Quantum bond vibrations in a C₁₆H₁₄²⁺ skeleton with two six-membered rings

In a Su–Schrieffer–Heeger model without Coulomb terms, 14 π electrons in all, each of spin ½, move on 16 carbon atoms, bonded along 1–2–3–4–5–6–7–8–9–10–11–12–13–14–5, 3–15–16, 7–12. The one-electron matrix h has −t on each of the 17 bonds, and each t is the coordinate of its own untruncated oscillator, with the potential (t − 1)²/κ and the quantum ω. In units of an unstrained bond's hopping, κ = 0.6 and ω = 0.05. Enclose the ground energy E, counted from the free oscillators' zero-point energy.

Bounds are rounded outwards (lower ones down, upper ones up), and both terms of a bond's energy are rounded so as to lower it. The tables' gaps come from the printed numbers.

At t = 1, det(x + h) = (x − 1)(x + 1)(x⁶ − 6x⁴ + 8x² − 1)(x⁸ − 10x⁶ + 30x⁴ − 31x² + 9). The occupied Hückel levels are −2.355, −2.029, −1.654, −1.321, −1.115, −1.000, −0.691, which before rounding give −20.328. A Lewis structure that doubles 1–2, 3–4, 5–14, 6–7, 8–9, 10–11, 12–13, at t = 1.6, gives E ≤ −7·2.6 = −18.2.

At any geometry the electrons' energy is at least −tr|X| − 2μ, with X = h − μ, and tr|X| ≤ tr(A + XA⁻¹X)/2 for every matrix A > 0. That is quadratic in the t's, so H lies above a set of softened harmonic oscillators. For μ = 0 and a diagonal A, each atom adds −A/2. A bond gains −ct², with c the mean of 1/A on its two atoms, and its ground energy is −c/(1 − κc) + (ω/2)(√(1 − κc) − 1).
A = 2.1, as in McClelland's bound, gives E ≥ −16·1.05 − 17(0.6667 + 0.0039) = −28.2002. Better, take A = 1.5 on the two atoms with one bond, 2 on the ten atoms with two bonds and 2.4 on the four atoms with three bonds:
two bonds of type 1–2: c = 7/12, 1 − κc = 13/20, energy −0.8975 − 0.0049
four bonds of type 2–2: c = 1/2, 1 − κc = 7/10, energy −0.7143 − 0.0041
ten bonds of type 2–3: c = 11/24, 1 − κc = 29/40, energy −0.6322 − 0.0038
one bond of type 3–3: c = 5/12, 1 − κc = 3/4, energy −0.5556 − 0.0034
So E ≥ −(2·1.5 + 10·2 + 4·2.4)/2 − 2·0.9024 − 4·0.7184 − 10·0.636 − 1·0.559 = −27.8974.

From above, relaxing the bonds to t = 1 + κp, with p the bond order, moves the levels to −3.15, −2.71, −2.27, −1.82, −1.50, −1.48, −1.03, at an elastic cost of 3.812. From the unrounded levels, that determinant gives E ≤ −24.116, and mixing in states with one phonon and one electron–hole pair gives E ≤ −24.145 (20 ms). The unrounded levels' HOMO–LUMO gap goes from 0.318 to 0.552. The tables give upper minus lower bound relative to the upper bound's gain over Hückel, here 3.817. The choice A = |X|, with μ at the Fermi level, makes the inequality exact at one geometry. At the relaxed one its diagonal is 1.41, 1.89, 2.07, 1.68, 2.17, 1.70, 2.17, 1.78, 1.87, 1.84, 1.80, 2.12, 1.82, 1.80, 1.89, 1.41. The first two rows are worked above, and each later bound is a separate certificate with a full matrix A.
A | E ≥ | gap
a number | −28.2002 | 106%
by number of bonds | −27.8974 | 98%
|X| with every t ≈ 1.36 | −25.129 | 26%
|X| at the relaxed geometry | −24.272 | 3.3%
optimized (30 ms) | −24.265 | 3.1%

At the relaxed geometry the comparison potential touches the true one and is convex, so for classical nuclei that geometry is the global minimum (to 10⁻⁶ in energy). The optimized A leaves frequencies of 0.47 to 0.84 times ω. Against the determinant it loses 0.149, 3.7% of that in the potential's minimum and 96.3% in zero-point energy, while the phonon admixture gains 0.029. Uncertified:
bonds | Hückel p | relaxed t | mean t in the lower bound
1–2, 15–16 | 0.78 | 1.48 | 1.49
2–3, 3–15 | 0.53 | 1.31 | 1.30
3–4 | 0.43 | 1.24 | 1.26
4–5 | 0.62 | 1.40 | 1.38
5–6 | 0.50 | 1.29 | 1.29
5–14, 12–13 | 0.49 | 1.27 | 1.28
6–7 | 0.60 | 1.38 | 1.37
7–8 | 0.53 | 1.30 | 1.31
7–12 | 0.50 | 1.30 | 1.29
8–9 | 0.70 | 1.44 | 1.42
9–10 | 0.62 | 1.36 | 1.36
10–11 | 0.67 | 1.40 | 1.40
11–12 | 0.60 | 1.37 | 1.36
13–14 | 0.78 | 1.49 | 1.47

one change | range of relaxed t | E ≥, relaxed A | E ≥, optimized A | E ≤ | gap
ω = 0.03 | as above | −24.210 | −24.207 | −24.133 | 1.9%
ω = 0.3 | as above | −25.046 | −24.899 | −24.264 | 16%
ω = 0.5 | as above | −25.665 | −25.341 | −24.339 | 25%
ω = 1 | as above | −27.214 | −26.324 | −24.486 | 44%
κ = 0.1 | 1.04 to 1.08 | −20.986 | −20.986 | −20.962 | 3.8%
κ = 0.2 | 1.08 to 1.16 | −21.643 | −21.642 | −21.597 | 3.5%
κ = 0.3 | 1.13 to 1.24 | −22.300 | −22.298 | −22.233 | 3.4%
κ = 1.2 | 1.47 to 2.01 | unstable | −28.233 | −27.995 | 3.1%
κ = 1.5 | 1.56 to 2.29 | unstable | −30.270 | −29.934 | 3.5%